A rational local energy for a sum of exponentials

(a) A particle in three dimensions has H = −∇² + V with V = −4e^(−r) + 4e^(−3r) (ħ²/2m = 1). E₀ is its lowest energy. Bound E₀ by Barta's inequality, with a polynomial factor in the positive function, and by a trial state.
(b) As in (a), with V = −36e^(−r) + 4e^(−3r).

Bounds are rounded outwards (lower ones down, upper ones up). Gaps and percentages come from the rounded numbers as printed.

(a) The ground state has no node, so work among s states. On u = rψ, with u(0) = 0, H acts as −u″ + Vu. Put z = 1 − e^(−r) ∈ (0, 1), so that z′ = 1 − z and V = −8z + 12z² − 4z³.

If u > 0 and U = Hu/u, the energy of any gu is ∫u²(g′² + Ug²), so E₀ ≥ inf U.

Take u = φ = z e^(−r/2). Then
  u′/φ = 1/z − 3/2
  u″/φ = 9/4 − 2/z
  U = 2/z − 9/4 − 8z + 12z² − 4z³
  z(U + 11/20) = 2 − 17z/10 − 8z² + 12z³ − 4z⁴ = (z − 3/4)²[z(6 − 4z) + 391/140] + (16/35)(z − 31/32)² ≥ 0
so E₀ ≥ −11/20 = −0.55.

Take u = (1 + z)φ with φ = z e^(−r/2). Then
  u′/φ = 1/z + 1/2 − 5z/2
  u″/φ = 25z/4 − 23/4
  U = (23/4 − 57z/4 + 4z² + 8z³ − 4z⁴)/(1 + z)
  (1 + z)(U + 3/8) = 49/8 − 111z/8 + 4z² + 8z³ − 4z⁴ = (z − 3/4)²[(1 − z)(2 + 4z) + 16/5] + (81/20)(z − 8/9)² ≥ 0
so E₀ ≥ −3/8 = −0.375.

Take u = (1 + 2z/3 + 19z²/15)φ with φ = z e^(−7r/15). Then
  u′/φ = 1/z − 2/15 + 97z/45 − 988z²/225
  u″/φ = −3/(5z) + 338/75 − 12481z/675 + 51376z²/3375
  U = (3/(5z) − 338/75 + 7081z/675 − 28876z²/3375 − 92z³/15 + 188z⁴/15 − 76z⁵/15)/(1 + 2z/3 + 19z²/15)
  z(15 + 10z + 19z²)(U + 49/225) = 9 − 193z/3 + 2393z²/15 − 621z³/5 − 92z⁴ + 188z⁵ − 76z⁶ = (1 − z)[(z − 5/6)²[76z(z − 1/3)² + (196/3)(z − 73/168)² + 89/720] + (z − 325/648)² + 40391/419904] ≥ 0
so E₀ ≥ −49/225 > −0.218.

Upper bound. The mean energy of any trial state is at least E₀. The state u = z e^(−ar) has ⟨zⁿ⁺¹⟩/⟨zⁿ⟩ = (n + 3)/(2a + n + 3), and kinetic energy a(a + 1). So ⟨H⟩ = a(a + 1) − 24/(2a + 3) + 72/((a + 2)(2a + 3)) − 120/((a + 2)(2a + 3)(2a + 5)), which has a minimum near a = 0.260, and a = 1/4 gives E₀ ≤ 5/16 − 48/7 + 64/7 − 640/231 = −91/528 < −0.172.

So −0.218 ≤ E₀ ≤ −0.172, a gap of 22% of the binding energy. Numerically (uncertified) E₀ ≈ −0.2122. On the same scale the lower bounds −0.550, −0.375 and −0.218 miss it by 159%, 77% and 2.7%, and the upper by 19%.

(b) Put z = 1 − e^(−r) ∈ (0, 1), so that z′ = 1 − z and V = −32 + 24z + 12z² − 4z³.

Take u = φ = z e^(−2r). Then
  u′/φ = 1/z − 3
  u″/φ = 9 − 5/z
  U = 5/z − 41 + 24z + 12z² − 4z³
  z(U + 52/3) = 5 − 71z/3 + 24z² + 12z³ − 4z⁴ = z(z − 1/2)²(8 − 4z) + 33(z − 7/18)² + 1/108 ≥ 0
so E₀ ≥ −52/3 > −17.34.

Take u = (1 + 3z)φ with φ = z e^(−5r/2). Then
  u′/φ = 1/z + 5/2 − 27z/2
  u″/φ = 243z/4 − 143/4
  U = (15/4 − 531z/4 + 84z² + 32z³ − 12z⁴)/(1 + 3z)
  (1 + 3z)(U + 78/5) = 387/20 − 1719z/20 + 84z² + 32z³ − 12z⁴ = z(z − 1/2)²(20 − 12z) + 107(z − 17/40)² + 37/1600 ≥ 0
so E₀ ≥ −78/5 = −15.6.

Take u = (1 + 8z/3 + 23z²/3)φ with φ = z e^(−19r/6). Then
  u′/φ = 1/z + 7/6 + 83z/9 − 851z²/18
  u″/φ = −2/z + 163/12 − 5116z/27 + 31487z²/108
  U = (2/z − 547/12 + 3460z/27 − 49775z²/108 + 212z³ + 244z⁴/3 − 92z⁵/3)/(1 + 8z/3 + 23z²/3)
  z(3 + 8z + 23z²)(U + 366/25) = 6 − 9283z/100 + 112852z²/225 − 941327z³/900 + 636z⁴ + 244z⁵ − 92z⁶ = (z − 1/6)²[(z − 1/2)²[z(364/3 − 92z) + 822] + 32(z − 3/8)² + 179/2025 + 1019z/2700] + (11971/72900 − 553z/3600) ≥ 0
so E₀ ≥ −366/25 = −14.64.

Upper bound. The state u = z e^(−ar) has ⟨zⁿ⁺¹⟩/⟨zⁿ⟩ = (n + 3)/(2a + n + 3), and kinetic energy a(a + 1). So ⟨H⟩ = a(a + 1) − 32 + 72/(2a + 3) + 72/((a + 2)(2a + 3)) − 120/((a + 2)(2a + 3)(2a + 5)), which has a minimum near a = 1.78, and a = 2 gives E₀ ≤ 6 − 32 + 72/7 + 18/7 − 10/21 = −286/21 < −13.61.

So −14.64 ≤ E₀ ≤ −13.61, a gap of 7.2% of the binding energy. Numerically (uncertified) E₀ ≈ −14.342. On the same scale the lower bounds −17.34, −15.60 and −14.64 miss it by 21%, 8.8% and 2.1%, and the upper by 5.1%.